A Jastrow factor for the transverse-field Ising model on a tree of seven sites

Each site has a spin ½ with Pauli matrices X, Y, Z, and a string is a product of these. Enclose the lowest eigenvalue E₀ of
  (a) H = −Z₁Z₂ − Z₂Z₃ − Z₃Z₄ − Z₃Z₅ − Z₄Z₆ − Z₅Z₇ − 2X₁ − 2X₂ − 2X₃ − 2X₄ − 2X₅ − 2X₆ − 2X₇
  (b) H = −2Z₁Z₂ − Z₂Z₃ − Z₃Z₄ − Z₃Z₅ − 2Z₄Z₆ − Z₅Z₇ − 2X₁ − 3X₂ − 4X₃ − 3X₄ − 2X₅ − 2X₆ − 2X₇

Bounds are rounded outwards (lower ones down, upper ones up). Percentages come from the rounded numbers as printed.

(a) Call a bond broken if its ZZ term is positive, and let ψ be the product of a factor x for each broken bond. No off-diagonal element of H is positive, so the least value of Hψ/ψ is a lower bound (Barta). Flipping a spin multiplies ψ by x for each of its bonds that breaks, and by 1/x for each that heals. Divide the size of each ZZ coupling into shares for its first and second site. Then Hψ/ψ is a sum over sites of a field term, the coefficient of X times those factors, and a bond term, the shares of the broken bonds minus those of the others. Each site can be minimized separately. Take
bond | x | shares of its two sites
1–2 | 3/4 | 1/2, 1/2
2–3 | 4/5 | 1/2, 1/2
3–4 | 4/5 | 1/2, 1/2
3–5 | 4/5 | 1/2, 1/2
4–6 | 3/4 | 1/2, 1/2
5–7 | 3/4 | 1/2, 1/2
Each line names a site's bonds, and gives its field term plus its bond term for every pattern, in binary order with 1 for broken (00, 01, 10, 11 for two bonds):
  sites 1 (1–2), 6 (4–6) and 7 (5–7), x = (3/4), shares (1/2): −3/2 − 1/2, −8/3 + 1/2; least −13/6
  site 2 (1–2, 2–3), x = (3/4, 4/5), shares (1/2, 1/2): −6/5 − 1, −15/8, −32/15, −10/3 + 1; least −7/3
  site 3 (2–3, 3–4, 3–5), x = (4/5, 4/5, 4/5), shares (1/2, 1/2, 1/2): −128/125 − 3/2, −8/5 − 1/2, −8/5 − 1/2, −5/2 + 1/2, −8/5 − 1/2, −5/2 + 1/2, −5/2 + 1/2, −125/32 + 3/2; least −631/250
  sites 4 (3–4, 4–6) and 5 (3–5, 5–7), x = (4/5, 3/4), shares (1/2, 1/2): −6/5 − 1, −32/15, −15/8, −10/3 + 1; least −7/3
So E₀ ≥ −13/6 − 7/3 − 631/250 − 7/3 − 7/3 − 13/6 − 13/6 = −16.024.

For an upper bound, take these blocks side by side (unnormalized, with Z = 1 on ↑):
  5|↑↑↑⟩ + 4|↑↑↓⟩ + 3|↑↓↑⟩ + 4|↑↓↓⟩ + 4|↓↑↑⟩ + 3|↓↑↓⟩ + 4|↓↓↑⟩ + 5|↓↓↓⟩ on sites 1, 2 and 3, with ⟨X₁⟩ = ⟨X₃⟩ = 32/33, ⟨X₂⟩ = 31/33, ⟨Z₃⟩ = 0, ⟨Z₁Z₂⟩ = ⟨Z₂Z₃⟩ = 8/33
  4|↑↑⟩ + 3|↑↓⟩ + 3|↓↑⟩ + 4|↓↓⟩ on sites 4 and 6, with ⟨X₄⟩ = ⟨X₆⟩ = 24/25, ⟨Z₄⟩ = 0, ⟨Z₄Z₆⟩ = 7/25
  4|↑↑⟩ + 3|↑↓⟩ + 3|↓↑⟩ + 4|↓↓⟩ on sites 5 and 7, with ⟨X₅⟩ = ⟨X₇⟩ = 24/25, ⟨Z₅⟩ = 0, ⟨Z₅Z₇⟩ = 7/25
A term's mean is the product of its parts' means in the blocks. This gives ⟨H⟩ = −8/33 − 8/33 − 7/25 − 7/25 − 2·(32/33) − 2·(31/33) − 2·(32/33) − 2·(24/25) − 2·(24/25) − 2·(24/25) − 2·(24/25) ≤ −14.4824.

Hence −16.024 ≤ E₀ ≤ −14.4824, a gap of 11% of the trial energy's depth below the spectrum's mean (at 0). Numerically (uncertified) E₀ ≈ −14.7625, so the lower bound has 82% of the slack.

(b) Take
bond | x | shares of its two sites
1–2 | 2/3 | 3/4, 5/4
2–3 | 7/8 | 1/4, 3/4
3–4 | 7/8 | 1/2, 1/2
3–5 | 4/5 | 1/2, 1/2
4–6 | 2/3 | 5/4, 3/4
5–7 | 3/4 | 1/2, 1/2
The site terms are
  sites 1 (1–2) and 6 (4–6), x = (2/3), shares (3/4): −4/3 − 3/4, −3 + 3/4; least −9/4
  site 2 (1–2, 2–3), x = (2/3, 7/8), shares (5/4, 1/4): −7/4 − 3/2, −16/7 − 1, −63/16 + 1, −36/7 + 3/2; least −51/14
  site 3 (2–3, 3–4, 3–5), x = (7/8, 7/8, 4/5), shares (3/4, 1/2, 1/2): −49/20 − 7/4, −245/64 − 3/4, −16/5 − 3/4, −5 + 1/4, −16/5 − 1/4, −5 + 3/4, −1024/245 + 3/4, −320/49 + 7/4; least −937/196
  site 4 (3–4, 4–6), x = (7/8, 2/3), shares (1/2, 5/4): −7/4 − 7/4, −63/16 + 3/4, −16/7 − 3/4, −36/7 + 7/4; least −7/2
  site 5 (3–5, 5–7), x = (4/5, 3/4), shares (1/2, 1/2): −6/5 − 1, −32/15, −15/8, −10/3 + 1; least −7/3
  site 7 (5–7), x = (3/4), shares (1/2): −3/2 − 1/2, −8/3 + 1/2; least −13/6
So E₀ ≥ −9/4 − 51/14 − 937/196 − 7/2 − 7/3 − 9/4 − 13/6 = −4101/196 ≥ −20.9235.

For an upper bound, take these blocks side by side:
  3|↑↑⟩ + 2|↑↓⟩ + 2|↓↑⟩ + 3|↓↓⟩ on sites 1 and 2, with ⟨X₁⟩ = ⟨X₂⟩ = 12/13, ⟨Z₂⟩ = 0, ⟨Z₁Z₂⟩ = 5/13
  6|↑↑↑⟩ + 5|↑↑↓⟩ + 4|↑↓↑⟩ + 5|↑↓↓⟩ + 5|↓↑↑⟩ + 4|↓↑↓⟩ + 5|↓↓↑⟩ + 6|↓↓↓⟩ on sites 3, 5 and 7, with ⟨X₃⟩ = ⟨X₇⟩ = 50/51, ⟨Z₃⟩ = 0, ⟨X₅⟩ = 49/51, ⟨Z₃Z₅⟩ = ⟨Z₅Z₇⟩ = 10/51
  3|↑↑⟩ + 2|↑↓⟩ + 2|↓↑⟩ + 3|↓↓⟩ on sites 4 and 6, with ⟨X₄⟩ = ⟨X₆⟩ = 12/13, ⟨Z₄⟩ = 0, ⟨Z₄Z₆⟩ = 5/13
This gives ⟨H⟩ = −2·(5/13) − 10/51 − 2·(5/13) − 10/51 − 2·(12/13) − 3·(12/13) − 4·(50/51) − 3·(12/13) − 2·(49/51) − 2·(12/13) − 2·(50/51) ≤ −18.9653.

Hence −20.9235 ≤ E₀ ≤ −18.9653, a gap of 10% of the trial energy's depth below the spectrum's mean (at 0). Numerically E₀ ≈ −19.1338, so the lower bound has 91% of the slack.